A nuclear rotor with two frozen quasiparticles at spin 17: bounds from sums of squares

A rigid core with rotational constants a_k = 3, 4, 12 carries a fixed angular momentum j = (9/2, 0, 13/2). Its energy is Σ a_k (S_k − j_k)², less the constant 567.75. On the 35 states of S = 17, with [S_x, S_y] = iS_z,
H = 3 S_x² + 4 S_y² + 12 S_z² − 27 S_x − 156 S_z.
Bound the lowest eigenvalue E.

Bounds are rounded outwards (lower ones down, upper ones up). Gaps and percentages come from the printed numbers, unless stated otherwise.

A coherent state along the unit vector n has ⟨S_x²⟩ = 280.5 n_x² + 8.5, so ⟨H⟩ = 841.5 n_x² + 1122 n_y² + 3366 n_z² − 459 n_x − 2652 n_z + 161.5. At n = (√0.7696, 0, 0.48), E ≤ −90.9. At the unrounded minimum the curvatures of ⟨H⟩/S are 63.70 and 260.4, so harmonic fluctuations would lower its −91.03 by (√260.4 − √63.70)²/4, to −107.66 (uncertified). With m the projection on the unrounded best n, the states m = 16 and 15 lie 162 and 320 above m = 17, and |⟨17|H|15⟩| ≈ 70.6. Mixing m ≥ 15 gives E ≤ −106.12, m ≥ 13 gives E ≤ −108.21, m ≥ 9 gives E ≤ −108.70 and m ≥ 1 gives E ≤ −108.71.

Berezin–Lieb. H is an integral over coherent-state projectors, which resolve the identity, of a function found by S_x → 18 n_x and S_x² → 18·18.5 n_x² − 9. So E is at least that function's minimum on the sphere. The function is 999 n_x² + 1332 n_y² + 3996 n_z² − 486 n_x − 2808 n_z − 171. Adding −732.6 (n² − 1) and completing squares, E ≥ −171 + 732.6 − 243²/266.4 − 1404²/3263.4 ≥ −264.1.

Real squares. Adding −2.13 times the Casimir S_x² + S_y² + S_z² = 306 gives H − 651.78 = 0.87 S_x² + 1.87 S_y² + 9.87 S_z² − 27 S_x − 156 S_z. Completing each square, E ≥ 651.78 − 13.5²/0.87 − 78²/9.87 ≥ −174.2. Equality would need the sharp values S_x ≈ 15.5, S_y = 0 and S_z ≈ 7.90, against ΔS_y ΔS_z ≥ |⟨S_x⟩|/2 ≈ 7.75.

Complex squares are positive too, and bring in the commutators:
A = 0.771 S_x + 0.18 iS_y − 11.445, A†A = 0.594441 S_x² + 0.0324 S_y² − 17.64819 S_x − 0.13878 S_z + 130.988025,
B = 9.771 S_z − 4.11 iS_y − 77.91, B†B = 16.8921 S_y² + 95.472441 S_z² − 40.15881 S_x − 1522.51722 S_z + 6069.9681.
With −2.229 times the Casimir,
H − 682.074 = 0.771 S_x² + 1.771 S_y² + 9.771 S_z² − 27 S_x − 156 S_z = A†A/0.771 + B†B/9.771 + r S_y² − 11.445²/0.771 − 77.91²/9.771,
where r = 1.771 − 0.18²/0.771 − 4.11²/9.771 ≈ 0.00018 > 0. So E ≥ 682.074 − 11.445²/0.771 − 77.91²/9.771 ≥ −109.05.

Diagonalization gives E ≤ −108.7141, which is about 17.7 below the best coherent state's −91.03. Gaps are shares of that 17.7. The ground state's unrounded moments give ⟨A†A/0.771⟩ ≈ 0.31, ⟨B†B/9.771⟩ ≈ 0.019 and ⟨r S_y²⟩ ≈ 0.0031. The harmonic estimate is too high by 6.0%. The best sums of squares of polynomials of degree d in the spin give these bounds, beside the (uncertified) moments of their dual solutions. Each row has its own certificate, which isn't printed, so d = 1 can beat the rounded squares above.
d | operators | E ≥ | gap | ⟨S_x²⟩ | ⟨S_y²⟩ | ⟨S_z²⟩ | ⟨S_x⟩ | ⟨S_z⟩ | time
1 | 4 | −109.0385 | 1.8% | 221.63 | 17.65 | 66.72 | 14.86 | 7.97 | 20 ms
2 | 9 | −108.7145 | 0.0023% | 221.87 | 17.35 | 66.78 | 14.85 | 7.97 | 60 ms
exact | – | −108.7142 | – | 221.87 | 17.35 | 66.78 | 14.85 | 7.97 | –

For other spins, with the linear terms multiplied by S/17, the energy, that scale and each method's gap are below. The row S = 17 uses the figures above, and the others unrounded ones.
S | E ≤ | scale | Berezin–Lieb | real squares | d = 1 | d = 2
4 | 11.9 | 4.14 | 981% | 359% | 6.4% | 0.29%
17/2 | −2.0 | 8.82 | 911% | 367% | 3.5% | 0.016%
17 | −108.7 | 17.7 | 878% | 370% | 1.8% | 0.0023%
34 | −637.3 | 35.4 | 862% | 371% | 0.94% | ≤0.01%
68 | −2955.3 | 70.9 | 853% | 373% | 0.47% | ≤0.01%